Cutting planes from counting electrons and coupling spins: 7 electrons in 6 orbitals of the radical [CH2]COO with its C2–O3–O4–H9 dihedral at 150°

The radical C₂H₅O₂ (SMILES [CH2]COO, with its heavy atoms numbered from the left), turned about its O3–O4 bond so that the dihedral C2–O3–O4–H9 is 150° (from 180°). Bond lengths in Å: C2–O3 1.40; O3–O4 1.43. We keep 7 electrons in 6 localized ROHF/6-31G* orbitals of the doublet, and freeze the other 26. Filled in the mean field: 1 = σ(C2–O3), 2 = σ(O3–O4), 3 = p(O3). Half filled: 4 = p(C1). Empty: 5 = σ*(O3–O4), 6 = σ*(C2–O3).

H = Σ h_pq E_pq + ½ Σ (pq|rs)(E_pq E_rs − δ_qr E_ps), where E_pq = a_p†a_q + b_p†b_q, and a and b annihilate up and down electrons. Our bounds are for this finite model, defined by these rounded integrals, with h_pq = h_qp, (pq|rs) = (qp|rs) = (rs|pq) and all others zero. Repulsion integrals under 2 were replaced by their mean field. All energies are in millihartree.
h11 = −4375, h22 = −3893, h33 = −3909, h44 = −1672, h55 = −3177, h66 = −2850, h12 = −228, h13 = −3, h15 = −69, h16 = 616, h23 = −1, h25 = −664, h26 = 13, h34 = 23, h56 = −8
(11|11) = 854, (11|22) = 514, (11|33) = 664, (11|44) = 256, (11|55) = 527, (11|66) = 696, (22|22) = 750, (22|33) = 568, (22|44) = 182, (22|55) = 707, (22|66) = 431, (33|33) = 788, (33|44) = 217, (33|55) = 584, (33|66) = 547, (44|44) = 536, (44|55) = 185, (44|66) = 278, (55|55) = 719, (55|66) = 443, (66|66) = 662
(12|12) = 30, (13|13) = 65, (15|15) = 30, (16|16) = 174, (23|23) = 29, (25|25) = 223, (26|26) = 15, (35|35) = 28, (36|36) = 25, (56|56) = 19
(11|12) = 11, (11|15) = 9, (11|16) = −111, (11|25) = 161, (11|26) = −21, (11|34) = −5, (11|56) = 4, (22|12) = 47, (22|15) = 36, (22|16) = −117, (22|25) = 2, (22|26) = 6, (22|34) = −4, (22|56) = −5, (33|12) = 19, (33|15) = 9, (33|16) = −174, (33|25) = 184, (33|26) = 6, (33|34) = −5, (33|56) = 18, (44|12) = −10, (44|15) = −8, (44|16) = 30, (44|25) = 28, (44|26) = −10, (44|34) = −3, (55|12) = 32, (55|15) = 25, (55|16) = −133, (55|25) = 9, (55|26) = 10, (55|34) = −4, (55|56) = 3, (66|12) = −3, (66|16) = −19, (66|25) = 124, (66|26) = −20, (66|34) = −3, (66|56) = 8
(12|15) = 28, (12|16) = −17, (12|25) = 7, (12|26) = −13, (12|56) = −18, (13|14) = −2, (13|23) = 16, (13|35) = 13, (13|36) = −32, (15|16) = −7, (15|25) = 2, (15|26) = −15, (15|56) = −21, (16|25) = −71, (16|26) = −13, (16|34) = 2, (16|56) = −8, (23|35) = 26, (23|36) = −6, (25|26) = −5, (25|56) = 12, (26|56) = 14, (35|36) = −5

How far can a lower bound on the energy E of the lowest doublet be raised by linear inequalities that can be derived by hand, with no new matrix conditions? The variational 2-RDM (two-electron reduced density matrix) lower bound, or bootstrap, is a semidefinite program. Its unknowns are the one- and two-body moments (expectation values), and it minimizes ⟨H⟩ under conditions that the true state meets. The moments that it finds, the minimizer, need not be those of any state. They can be taken real, and averaged over spin rotations. For an open shell, averaging over rotations makes the program smaller but the bound weaker. We start with the sum rules ⟨N⟩ = 7, ⟨E_pq N⟩ = 7⟨E_pq⟩ and ⟨S²⟩ = ¾, and with ⟨O†O⟩ ≥ 0 for every O that removes two electrons (the P condition), adds two (Q) or moves one (G). At each step we try several further conditions, and keep the cheapest that gains at least half as much as the best.

For orbital 1, say, n1 = E11, m1 = 2 − n1, q1 = n1 − 1, S1 is its spin, and z1, s1 and d1 project on zero, single and double occupation. A configuration lists the number of electrons in each orbital. The upper bound comes from a truncated configuration-interaction (CI) trial state, here CI in the configurations 222100, 202120, 022102, 112111, 220120, 112102, 112120, 220102, 002122, 122101, 022120 and 220111, at −15640.823. Its main configurations, with their weights rounded down, are 222100 97.0%, 202120 1.9%, 022102 0.58%, 112111 0.24%, 220120 0.04%, 112102 0.02%. We build several such states with the help of full CI, which is affordable here, and pick one with a small error. Full CI also guides the search, by showing how much is left to gain. Numbers are computed in floating point unless they are called proved. Proved bounds are rounded outwards. Unproved energies and gains can be off by 1 in their last digit, as we round them so that they add up. Working uses the printed numbers, an expectation value given without working uses the unrounded moments, and a 0 may be a small number rounded.

Step 1. P, Q and G give −15643.099, which leaves a gap of 2.276. We show a few of the moments, rounded, in units of 10⁻⁴. We mostly pick ones that differ a lot from the trial state's, or that a test below depends on.
moment | meaning | trial state | minimizer
d6 | σ*(C2–O3) doubly occupied | 64 | 76
q4 | excess electrons in p(C1) | 0 | 5
m1n5 | holes in σ(C2–O3) times electrons in σ*(O3–O4) | 40 | 111
m1q4 | holes in σ(C2–O3) times excess electrons in p(C1) | 0 | −33
n5n6 | electrons in σ*(O3–O4) times electrons in σ*(C2–O3) | 31 | 141
S2·S6 | spin correlation of σ(O3–O4) and σ*(C2–O3) | 6 | 13
E61² | a pair from σ(C2–O3) to σ*(C2–O3) | −1542 | −1625
Against the trial state, the minimizer changes the terms of H that move no electrons by +2.85. Among the others, it saves most on moving a pair from σ(C2–O3) to σ*(C2–O3) (−1.46), then two electrons from σ(C2–O3) and σ(O3–O4) to σ*(O3–O4) and σ*(C2–O3) (−1.12), then a pair from σ(O3–O4) to σ*(O3–O4) (−1.06).

To find the numbered tests, we scan thousands of simple inequalities at the minimizer, and pick a few that it breaks, favouring short ones with a large estimated gain.

(1) An orbital that is empty or doubly occupied acts as a spin ½ (Anderson's pseudospin), which adding a pair flips. W = ¼[(n1 − 1)(n4 − 1) − (E14² + E41²)] is a product of the pseudospins of σ(C2–O3) and p(C1). It is ¼ or −¾ if neither is singly occupied, and otherwise 0. So W ≤ ¼(1 − s4).
⟨¼(1 − s4) − W⟩ = ⟨¼ − ¼ q4 − ¼ s4 + ¼ m1q4 + ½ E41²⟩ = 2500 − ¼(5) − ¼(9995) + ¼(−33) + ½(0) = −8.25, which is impossible. The trial state gives 0.

(2) The spin of σ(O3–O4) can couple to σ*(C2–O3) only while that holds one electron, and S2·S6 is −¾ in a singlet and ¼ in a triplet. So S2·S6 ≤ ¼ s6.
⟨¼ s6 − S2·S6⟩ = ¼(19) − 13 = −8.25, which is impossible. The trial state gives 0.6.

(3) An odd number of electrons in σ(C2–O3) leaves a net spin. With Y = m1 + 2 q4 − 1 and T = S1 + 2 S6, Y + 2Tz is odd, so its square is at least 1, and averaging over rotations gives 3Y² + 4T² ≥ 3.
⟨Y²⟩ = ⟨5 − m1 − 4 q4 + 2 z1 − 4 s4 + 4 m1q4⟩ = 50000 − 166 − 4(5) + 2(70) − 4(9995) + 4(−33) = 9842
⟨T²⟩ = ⟨¾ s1 + 3 s6 + 4 S1·S6⟩ = ¾(25) + 3(19) + 4(−15) = 15.75
⟨3Y² + 4T² − 3⟩ = 3(9842) + 4(15.75) − 30000 = −411, which is impossible. The trial state gives 71. Mixing in 411/482 ≈ 85% of the trial state would repair it, so alone it can close at most that much of the gap.

A condition's cost is its number of Lagrange multipliers: one for an equation or inequality, and r(r + 1)/2 for each spin block with r rows, which makes 2034 for P, Q and G. Its gain is the rise in the bound when we add it and solve again.
condition | cost | gain
(1) alone | 1 | 0.160
(2) alone | 1 | 0.067
(3) alone | 1 | 0.173
(1), (2) and (3) | 3 | 0.206
(1) for every choice of orbitals | 30 | 0.168
(2) for every choice of orbitals | 30 | 0.142
(3) for every choice of orbitals | 120 | 0.179
We keep (3) alone, and the gap falls to 2.103.

Step 2.
moment | meaning | trial state | minimizer
z1 | σ(C2–O3) empty | 61 | 70
S1·S5 | spin correlation of σ(C2–O3) and σ*(O3–O4) | 6 | 12
S2·S4 | spin correlation of σ(O3–O4) and p(C1) | 0 | 50
S4·S5 | spin correlation of p(C1) and σ*(O3–O4) | 0 | −47
E61² | a pair from σ(C2–O3) to σ*(C2–O3) | −1542 | −1615

(4) W = 3 S1·S6 + 2 S1·S2 vanishes unless σ(C2–O3) has an unpaired electron. If only orbital 6 has one too, W ≥ −9/4, and if only 2 has, W ≥ −3/2. If both have, W is 5/4 in the quartet and −5/4 ± ½√7 in the doublets. So, rounding down, W ≥ −(21/8) s1.
⟨(21/8) s1 + 3 S1·S6 + 2 S1·S2⟩ = (21/8)(25) + 3(−15) + 2(−17) ≈ −13.4, which is impossible. The trial state gives 7. So alone it can close at most 13.4/20.4 ≈ 66% of the gap.

(5) The spin of σ(C2–O3) can couple to σ*(O3–O4) only while that holds one electron. So S1·S5 ≤ ¼ s5.
⟨¼ s5 − S1·S5⟩ = ¼(23) − 12 = −6.25, which is impossible. The trial state gives 0.3.

A triangle inequality says that the probabilities of an occupation pattern on three spin orbitals and of its opposite have a nonnegative sum.
condition | cost | gain
(4) alone | 1 | 0.037
(5) alone | 1 | 0.024
(1) alone | 1 | 0.002
(5) for every choice of orbitals | 30 | 0.062
(1) for every choice of orbitals | 30 | 0.006
(4) for every choice of orbitals | 120 | 0.064
all triangle inequalities | 440 | 0.035
The last addition has cut the gain of (1) from 0.160 to 0.002. We keep (4) alone, and the gap falls to 2.066.

Step 3. The unit is now 10⁻⁵.
moment | meaning | trial state | minimizer
d6 | σ*(C2–O3) doubly occupied | 640 | 742
z3 | p(O3) empty | 66 | 129
S1·S4 | spin correlation of σ(C2–O3) and p(C1) | 0 | −561
S1·S5 | spin correlation of σ(C2–O3) and σ*(O3–O4) | 58 | 103
E51E62 | electrons from σ(C2–O3) to σ*(O3–O4) and from σ(O3–O4) to σ*(C2–O3) | −959 | 949

(6) The spin of σ*(O3–O4) can couple to σ(C2–O3) only while that holds one electron. So S1·S5 ≤ ¼ s1.
⟨¼ s1 − S1·S5⟩ = ¼(271) − 103 ≈ −35, which is impossible. The trial state gives 16.5. So alone it can close at most 35/51.5 ≈ 68% of the gap.

(7) An odd number of electrons in σ(C2–O3) leaves a net spin. With Y = m1 − 1 and T = S1 − 2 S3, Y + 2Tz is odd, so 3Y² + 4T² ≥ 3.
⟨Y²⟩ = ⟨1 − m1 + 2 z1⟩ = 100000 − 1637 + 2(683) = 99729
⟨T²⟩ = ⟨¾ s1 + 3 s3 − 4 S1·S3⟩ = ¾(271) + 3(5) − 4(16) ≈ 154
⟨3Y² + 4T² − 3⟩ = 3(99729) + 4(154) − 300000 = −197, which is impossible. The trial state gives 0.

(8) The spin of σ*(C2–O3) can't pair fully with σ(C2–O3) and σ*(O3–O4) at once. They have spin j ≤ 1, and its product with a spin ½ is at least −(j + 1)/2. So S6·(S1 + S5) ≥ −s6.
⟨s6 + S1·S6 + S5·S6⟩ = 211 + (−147) + (−126) = −62, which is impossible. The trial state gives 6.5.

condition | cost | gain
(6) alone | 1 | 0.012
(7) alone | 1 | 0.008
(8) alone | 1 | 0.024
(6), (7) and (8) | 3 | 0.036
(6) for every choice of orbitals | 30 | 0.044
(7) for every choice of orbitals | 30 | 0.008
(5) for every choice of orbitals | 30 | 0.044
(8) for every choice of orbitals | 60 | 0.048
all triangle inequalities | 440 | 0.034
We keep (8) alone, and the gap falls to 2.042.

Step 4.
moment | meaning | trial state | minimizer
z3 | p(O3) empty | 66 | 129
m1q4 | holes in σ(C2–O3) times excess electrons in p(C1) | 0 | −47
S1·S4 | spin correlation of σ(C2–O3) and p(C1) | 0 | −585
S2·S4 | spin correlation of σ(O3–O4) and p(C1) | 0 | 785
E51E62 | electrons from σ(C2–O3) to σ*(O3–O4) and from σ(O3–O4) to σ*(C2–O3) | −959 | 860
Against the trial state, the minimizer changes the terms of H that move no electrons by +2.67. Among the others, it saves most on moving two electrons from σ(C2–O3) and σ(O3–O4) to σ*(O3–O4) and σ*(C2–O3) (−1.23), then a pair from σ(C2–O3) to σ*(C2–O3) (−1.06), then a pair from σ(O3–O4) to σ*(O3–O4) (−0.89).

(9) W = ¼[(n1 − 1)(n4 − 1) + (E14² + E41²)] is a product of the pseudospins of σ(C2–O3) and p(C1). It is ¼ or −¾ if neither is singly occupied, and otherwise 0. So W ≤ ¼(1 − s4).
⟨¼(1 − s4) − W⟩ = ⟨¼ − ¼ q4 − ¼ s4 + ¼ m1q4 − ½ E41²⟩ = 25000 − ¼(7) − ¼(99993) + ¼(−47) − ½(0) = −11.75, which is impossible. The trial state gives 0.

(10) While σ(C2–O3) holds one electron, the other orbitals have spin 0 or 1, to make ½ in all. Then S1·S = ½(S² + S1² − (S − S1)²) is ¾ or −¼. So S1·S ≥ −¼ s1.
⟨S1·S⟩ = ⟨¾ s1 + S1·S2 + S1·S3 + S1·S4 + S1·S5 + S1·S6⟩ = ¾(278) + (−142) + 18 + (−585) + 98 + (−148) = −550.5
⟨¼ s1 + S1·S⟩ = ¼(278) + (−550.5) = −481, which is impossible. The trial state gives 75.

(11) The spin of σ(C2–O3) can couple to p(O3) only while that holds one electron. So S1·S3 ≤ ¼ s3.
⟨¼ s3 − S1·S3⟩ = ¼(5) − 18 = −16.75, which is impossible. The trial state gives 0.

condition | cost | gain
(9) alone | 1 | 0.020
(10) alone | 1 | 0.000
(11) alone | 1 | 0.010
(10) for every choice of orbitals | 6 | 0.000
(9) for every choice of orbitals | 30 | 0.022
(11) for every choice of orbitals | 30 | 0.021
(6) for every choice of orbitals | 30 | 0.021
(5) for every choice of orbitals | 30 | 0.021
all triangle inequalities | 440 | 0.041
We keep (9) for every choice of orbitals, and the gap falls to 2.020.

In one more step we solve with 6 conditions, but the one that we would keep narrows the gap by under 1%. We stop without it.

Erdahl's T1 condition is ⟨O†O + OO†⟩ ≥ 0 for any sum O of products of three annihilators. The three-body terms cancel. T2 is like T1, but for products of a creator followed by two annihilators. T2′ extends T2 by letting each of its two squares add its own single annihilators, on any of the same orbitals, to O.
These four additions cost 33, and close 11% of the gap. Leaving out each addition in turn would lose 0.000, 0.050, 0.045 and 0.022. So (3) could now be dropped. For comparison, P, Q and G would leave 0.924 with all of T1 at a cost of 2695, or 0.320 with all of T2′ at a cost of 30201. On top of all of T2′, our inequalities would add next to nothing.

For the member of the multiplet with Sz = S, which S₊ annihilates, instead of the average over rotations, P, Q and G alone would cost 5772 and leave an energy gap of 2.044.

For the conditions that we kept, the Lagrange multipliers write H as a constant plus terms with nonnegative expectation values (a sum-of-squares certificate, too long to print). Rounding them and the trial state, checking in exact arithmetic and rounding the result outwards proves −15642.844 ≤ E ≤ −15640.822.
Evaluating the certificate in the trial state shows where the remaining gap is, rounded so as to add up: 0.061 in P, 0.639 in Q, 1.251 in G, 0.063 in (4) and 0.006 in (8). The other conditions have under 0.001 each. Full CI gives −15641.135, so 0.312 of the gap is the trial state's own error.